A wire network of five cells at flux 3/10 per square

· 1 2
3 3 ·
4 5 ·

Equal digits mark the unit squares of one cell, and thin wires follow the cells' outlines. With f = 3/10 flux quanta per square, bound the lowest eigenvalue λ of (−i d/ds − a)², where a is the vector potential along a wire and junctions are Kirchhoff. In a superconductor, λ sets the Little–Parks shift of Tc.

Bounds are rounded outwards (lower ones down, upper ones up). Percentages come from the printed bounds.

From the picture's lower left corner, the junctions are at A(2, 3), B(1, 2), C(2, 2), D(0, 1), E(1, 1), F(2, 1), G(1, 0). A ring of length P whose flux is δ from an integer costs at least (2πδ/P)². Share out each wire's kinetic energy among rings:

cells enclosed | wires | P | flux | level | share | share×level ≥
2 | AC AC′ | 4 | 3/10 | 9π²/400 | 1/2 | 0.111
3 | BC BD CF DE EF | 6 | 3/5 | 4π²/225 | 1/2 | 0.087
4 | DE DG EG | 4 | 3/10 | 9π²/400 | 1/2 | 0.111
5 | EF EG FG | 4 | 3/10 | 9π²/400 | 1/2 | 0.111
1, 2 | AB AC′ BC | 6 | 3/5 | 4π²/225 | 1/2 | 0.087
1, 3, 4, 5 | AB AC BD CF DG FG | 10 | 3/2 | π²/100 | 1/2 | 0.049

No wire's shares may exceed 1 in all, and each wire collects share×level from every ring through it. The phase θ is for later.

wire | cells beside it | ℓ | θ = 2πf∫x dy | share used | cost per probability
AB | 1 | 2 | −3π/5 | 1 | 0.087 + 0.049 = 0.136
AC | 1, 2 | 1 | −6π/5 | 1 | 0.111 + 0.049 = 0.160
AC′ | 2 | 3 | −9π/5 | 1 | 0.111 + 0.087 = 0.198
BC | 1, 3 | 1 | 0 | 1 | 0.087 + 0.087 = 0.174
BD | 3 | 2 | 0 | 1 | 0.087 + 0.049 = 0.136
CF | 3 | 1 | −6π/5 | 1 | 0.087 + 0.049 = 0.136
DE | 3, 4 | 1 | 0 | 1 | 0.087 + 0.111 = 0.198
DG | 4 | 2 | 0 | 1 | 0.111 + 0.049 = 0.160
EF | 3, 5 | 1 | 0 | 1 | 0.087 + 0.111 = 0.198
EG | 4, 5 | 1 | −3π/5 | 1 | 0.111 + 0.111 = 0.222
FG | 5 | 2 | −6π/5 | 1 | 0.111 + 0.049 = 0.160

The cheapest wire bounds the whole, so λ ≥ 0.136, set by AB, BD and CF. From above, London's trial state has constant modulus. If its phase winds (0, 0, 1, 0, 0) times around the cells, its loop currents 2πj obey Kirchhoff's equations, with lengths as resistances and winding − flux as the source:

4j₁ − j₂ − j₃ = −3/10
−j₁ + 4j₂ = −3/10
−j₁ + 6j₃ − j₄ − j₅ = 1 − 3/5
−j₃ + 4j₄ − j₅ = −3/10
−j₃ − j₄ + 4j₅ = −3/10

Thus j = (−72, −75, 15, −71, −71)/760, and Σj×(right side) = 927/7600. Times 4π², over the total length 17, this gives λ ≤ 0.2833. The windings (0, 1, 1, 0, 0) give the next-lowest value, 0.4463.

Solving on each wire gives an exact count. The levels below k² number Σ⌊kℓ/π⌋ plus the negative pivots of the Hermitian matrix with diagonal Σ cot kℓ and off-diagonals −Σexp(iθ)/sin kℓ.

Here every kℓ is below π, so only the pivots count.

k | pivots, A to G | count
0.5216 | 2.33, 2.33, 2.69, 2.14, 3.34, 1.43, 0.0018 | 0
0.5217 | 2.33, 2.33, 2.69, 2.14, 3.33, 1.42, −0.0014 | 1

The count gives 0.27206 ≤ λ ≤ 0.27218. The rings reach 50% of that upper bound, and London's exceeds it by 4.1%.

The three methods at this and other fields:

flux f | rings' bound, best shares | λ | London's bound | windings
1/16 | 0.0166 | 0.0280 to 0.0281 | 0.0283 | (0, 0, 0, 0, 0)
1/8 | 0.0627 | 0.109 to 0.110 | 0.113 | (0, 0, 0, 0, 0)
3/16 | 0.0938 | 0.178 to 0.179 | 0.197 | (0, 0, 1, 0, 0)
1/4 | 0.137 | 0.215 to 0.216 | 0.223 | (0, 0, 1, 0, 0)
3/10 | 0.138 | 0.27206 to 0.27218 | 0.284 | (0, 0, 1, 0, 0)
3/8 | 0.137 | 0.350 to 0.351 | 0.443 | (0, 0, 1, 0, 0)
1/2 | 0.154 | 0.314 to 0.315 | 0.470 | (0, 1, 1, 0, 1)